Landau levels with both Rashba and Dresselhaus coupling

An electron in the continuum plane has H = ½π² + 0.2(σ_xπ_y − σ_yπ_x) + 0.8(σ_xπ_x − σ_yπ_y) − 0.125σ_z, with π = p + 0.25(−y, x) for a field B = 0.5, Pauli matrices σ and ħ = m = e = 1. With n the Landau index, the parity (−1)ⁿσ_z is conserved. Enclose E, the lowest Landau level of parity +1.

Bounds, including intermediate ones, are rounded outwards (lower ones down, upper ones up). Relative gaps and percentages come from the printed numbers.

The state (n, σ_z) has energy ½(n + ½) − 0.125σ_z. The Rashba term joins (n, ↑) to (n + 1, ↓), with the squared element 2·0.5·0.2²(n + 1) = 0.04(n + 1). The Dresselhaus term joins (n, ↓) to (n + 1, ↑), with 0.64(n + 1). The sector is a chain with energies aᵢ and bonds bᵢ from i to i + 1:
i | n, spin | aᵢ | bᵢ²
0 | 0, ↑ | 0.125 | 0.04
1 | 1, ↓ | 0.875 | 1.28
2 | 2, ↑ | 1.125 | 0.12
3 | 3, ↓ | 1.875 | 2.56
4 | 4, ↑ | 2.125 | 0.2
5 | 5, ↓ | 2.875 | 3.84
6 | 6, ↑ | 3.125 | 0.28
7 | 7, ↓ | 3.875 | 5.12
8 | 8, ↑ | 4.125 | 0.36
9 | 9, ↓ | 4.875 | 6.4

Completing the square on the lowering operator leaves 0.25 − 0.125 − 0.08 = 0.045 for ↑ and 0.25 + 0.125 − 1.28 = −0.905 for ↓, so H ≥ −0.905.

Cutting the chain gives upper bounds. For lower bounds, Cauchy–Schwarz trades each bond b of the tail for shifts −w and −b²/w of its two sites. If the tail then stays above ε, there are at most as many levels below ε as negative pivots dᵢ = aᵢ − ε − bᵢ²/dᵢ₊₁.

Keep 4 sites, with w alternating between 1.3 and 0.11 from b₃ on. Site 4 becomes 2.125 − 0.11 − 2.56/1.3 ≥ 0.045, and site 5 becomes 2.875 − 1.3 − 0.2/0.11 ≥ −0.244. Every two sites these rise by 0.015 and 0.27. At ε = −0.261:
  d₃ = 2.136 − 1.3 ≈ 0.836
  d₂ = 1.386 − 0.12/0.836 ≈ 1.24246
  d₁ = 1.136 − 1.28/1.24246 ≈ 0.10579
  d₀ = 0.386 − 0.04/0.10579 ≈ 0.0079
With no negative pivots, E ≥ −0.261. The plain cut at ε = −0.227 has
  d₃ = 2.102
  d₂ = 1.352 − 0.12/2.102 ≈ 1.2949115
  d₁ = 1.102 − 1.28/1.2949115 ≈ 0.1135155
  d₀ = 0.352 − 0.04/0.1135155 ≈ −0.00037
With one negative pivot, E ≤ −0.227.

Keep 8 sites, with w alternating between 1.3 and 0.097 from b₇ on. Site 8 becomes 4.125 − 0.097 − 5.12/1.3 ≥ 0.089538, and site 9 becomes 4.875 − 1.3 − 0.36/0.097 ≥ −0.136341. Every two sites these rise by 0.015 and 0.18. At ε = −0.250771:
  d₇ = 4.125771 − 1.3 ≈ 2.82577
  d₆ = 3.375771 − 0.28/2.82577 ≈ 3.276683
  d₅ = 3.125771 − 3.84/3.276683 ≈ 1.95385416
  d₄ = 2.375771 − 0.2/1.95385416 ≈ 2.27340921
  d₃ = 2.125771 − 2.56/2.27340921 ≈ 0.99970888
  d₂ = 1.375771 − 0.12/0.99970888 ≈ 1.255736055
  d₁ = 1.125771 − 1.28/1.255736055 ≈ 0.10644851
  d₀ = 0.375771 − 0.04/0.10644851 ≈ 0.0000025
With no negative pivots, E ≥ −0.250771. The plain cut at ε = −0.250758 has
  d₇ = 4.125758
  d₆ = 3.375758 − 0.28/4.125758 ≈ 3.30789168
  d₅ = 3.125758 − 3.84/3.30789168 ≈ 1.96489774
  d₄ = 2.375758 − 0.2/1.96489774 ≈ 2.2739715325
  d₃ = 2.125758 − 2.56/2.2739715325 ≈ 0.9999743376
  d₂ = 1.375758 − 0.12/0.9999743376 ≈ 1.2557549204
  d₁ = 1.125758 − 1.28/1.2557549204 ≈ 0.106450825
  d₀ = 0.375758 − 0.04/0.106450825 ≈ −0.0000024
With one negative pivot, E ≤ −0.250758.

In exact arithmetic, with gaps relative to the cyclotron energy 0.5:
sites | first w | lower | upper | relative gap | seconds
1 | 0.6 | −0.50 | 0.13 | 1.3 | 0.02
2 | 1.3 | −0.50 | 0.08 | 1.2 | 0.03
3 | 0.15 | −0.263 | −0.206 | 0.11 | 0.03
4 | 1.3 | −0.261 | −0.227 | 0.068 | 0.04
5 | 0.11 | −0.2510 | −0.2487 | 0.0046 | 0.03
6 | 1.3 | −0.25093 | −0.24997 | 0.0019 | 0.04
8 | 1.3 | −0.250771 | −0.250758 | 2.6e-5 | 0.03
10 | 1.3 | −0.250769270 | −0.250769182 | 1.8e-7 | 0.04
12 | 1.3 | −0.25076926136 | −0.25076926097 | 7.8e-10 | 0.04

The eigenstate's weights on sites 0 to 7 are about 0.1262, 0.4456, 0.3617, 0.0434, 0.0215, 0.0011, 4.0e-4 and 1.3e-5 (uncertified). They give ⟨σ_z⟩ ≈ 0.020. Second-order perturbation theory from site 0 gives 0.125 − 0.04/0.75 ≈ 0.072, which is above the best upper bound by 65% of 0.5.

The first three levels of each parity:
parity | level | lower | upper
+1 | 1 | −0.25077 | −0.25076
+1 | 2 | 0.15314 | 0.15315
+1 | 3 | 0.35967 | 0.35968
−1 | 1 | −0.35888 | −0.35887
−1 | 2 | 0.06162 | 0.06163
−1 | 3 | 0.65020 | 0.65021
The ground level has parity −1, and the first gap lies between 0.10810 and 0.10812, against 0.25 without spin–orbit coupling.